Energy bounds for the spin-½ transverse-field Ising chain with bonds from the substitution A → AB, B → ABBB

An infinite chain has spins Sₙ of length ½ (ħ = 1). A bond of type A adds −SˣₙSˣₙ₊₁ to H, and one of type B adds −0.25 SˣₙSˣₙ₊₁. Each site adds −0.5 Sᶻₙ. The letters are those of the infinite word that A → AB, B → ABBB generates. Bound the ground-state energy per site, e.

Bounds are rounded outwards (lower ones down, upper ones up). Gaps come from the printed bounds.

The word begins ABABBBABABBBABBBABBBABAB. The letter counts transform by [[1, 1], [1, 3]], with leading eigenvalue 2 + √2, so A and B have frequencies (2 − √2)/2 and √2/2. Counting longer words in the substituted ones gives theirs likewise. Share each term equally among the windows of three spins that hold it. H is the sum of the windows' operators, so e is at least the mean of their lowest levels.

bonds | frequency | operator | lowest level
AB | (2 − √2)/2 | −0.5 Sˣ₁Sˣ₂ − 0.125 Sˣ₂Sˣ₃ − (1/6) Sᶻ₁ − (1/6) Sᶻ₂ − (1/6) Sᶻ₃ | −0.2951
BA | (2 − √2)/2 | −0.125 Sˣ₁Sˣ₂ − 0.5 Sˣ₂Sˣ₃ − (1/6) Sᶻ₁ − (1/6) Sᶻ₂ − (1/6) Sᶻ₃ | −0.2951
BB | −1 + √2 | −0.125 Sˣ₁Sˣ₂ − 0.125 Sˣ₂Sˣ₃ − (1/6) Sᶻ₁ − (1/6) Sᶻ₂ − (1/6) Sᶻ₃ | −0.2559

So e ≥ −0.2789.

On four spins equal shares give −0.2763. Shares may depend on the word, if they still add up along the chain. These optimized and rounded ones do better:

bonds | frequency | operator | lowest level
ABA | (3 − 2√2)/2 | −0.25 Sˣ₁Sˣ₂ − 0.15 Sˣ₂Sˣ₃ − 0.25 Sˣ₃Sˣ₄ − 0.05 Sᶻ₁ − 0.2 Sᶻ₂ − 0.2 Sᶻ₃ − 0.05 Sᶻ₄ | −0.28448
ABB | (−1 + √2)/2 | −0.25 Sˣ₁Sˣ₂ − 0.15 Sˣ₂Sˣ₃ − 0.05 Sˣ₃Sˣ₄ − 0.05 Sᶻ₁ − 0.2 Sᶻ₂ − 0.25 Sᶻ₃ | −0.26891
BAB | (2 − √2)/2 | −0.05 Sˣ₁Sˣ₂ − 0.5 Sˣ₂Sˣ₃ − 0.05 Sˣ₃Sˣ₄ − 0.25 Sᶻ₂ − 0.25 Sᶻ₃ | −0.28239
BBA | (−1 + √2)/2 | −0.05 Sˣ₁Sˣ₂ − 0.15 Sˣ₂Sˣ₃ − 0.25 Sˣ₃Sˣ₄ − 0.25 Sᶻ₂ − 0.2 Sᶻ₃ − 0.05 Sᶻ₄ | −0.26891
BBB | (−1 + √2)/2 | −0.05 Sˣ₁Sˣ₂ − 0.15 Sˣ₂Sˣ₃ − 0.05 Sˣ₃Sˣ₄ − 0.25 Sᶻ₂ − 0.25 Sᶻ₃ | −0.25445

So e ≥ −0.2712.

From above, cut the chain into blocks in symmetrized ground states, so that cut bonds average to zero. For example, open blocks have ground energies −0.559 for A, −0.504 for B, −1.123 for ABA, −1.067 for ABB, −1.068 for BAB and −1.012 for BBB. Optimized cuts give e ≤ −0.2680 for blocks of up to 2 spins, −0.26919 for 4, −0.26957 for 6, −0.26975 for 8, −0.26989 for 10, −0.26994 for 12 and −0.27001 for 14. With up to six, the main blocks are ABBBA (34% of the spins), ABABB (22%) and BBABB (21%). After 5 substitutions A and B become blocks of 232 and 560 spins that tile the chain with the frequencies of A and B. On them, matrix-product states of bond dimension 16 have energies of at most −62.710 and −151.368, so the mean energy over the mean length gives e ≤ −0.270300.

In the optimized lower bounds below, each window may pass to the next any operator on their common spins, which can beat the shares printed above. A gap is the distance to −0.270300, as a fraction of |e| ≈ 0.270300.

spins | words | equal shares | gap | optimized | gap | time
3 | 3 | −0.2789 | 3.2% | −0.2721 | 0.67% | 0.1 s
4 | 5 | −0.2763 | 2.2% | −0.27073 | 0.16% | 0.2 s
5 | 6 | −0.2748 | 1.7% | −0.270390 | 0.033% | 0.3 s
6 | 7 | −0.2740 | 1.4% | −0.270334 | 0.013% | 2 s

Hence −0.270334 ≤ e ≤ −0.270300. The lower bound comes from the optimized windows of six spins in this table, by a separate certificate that is not printed.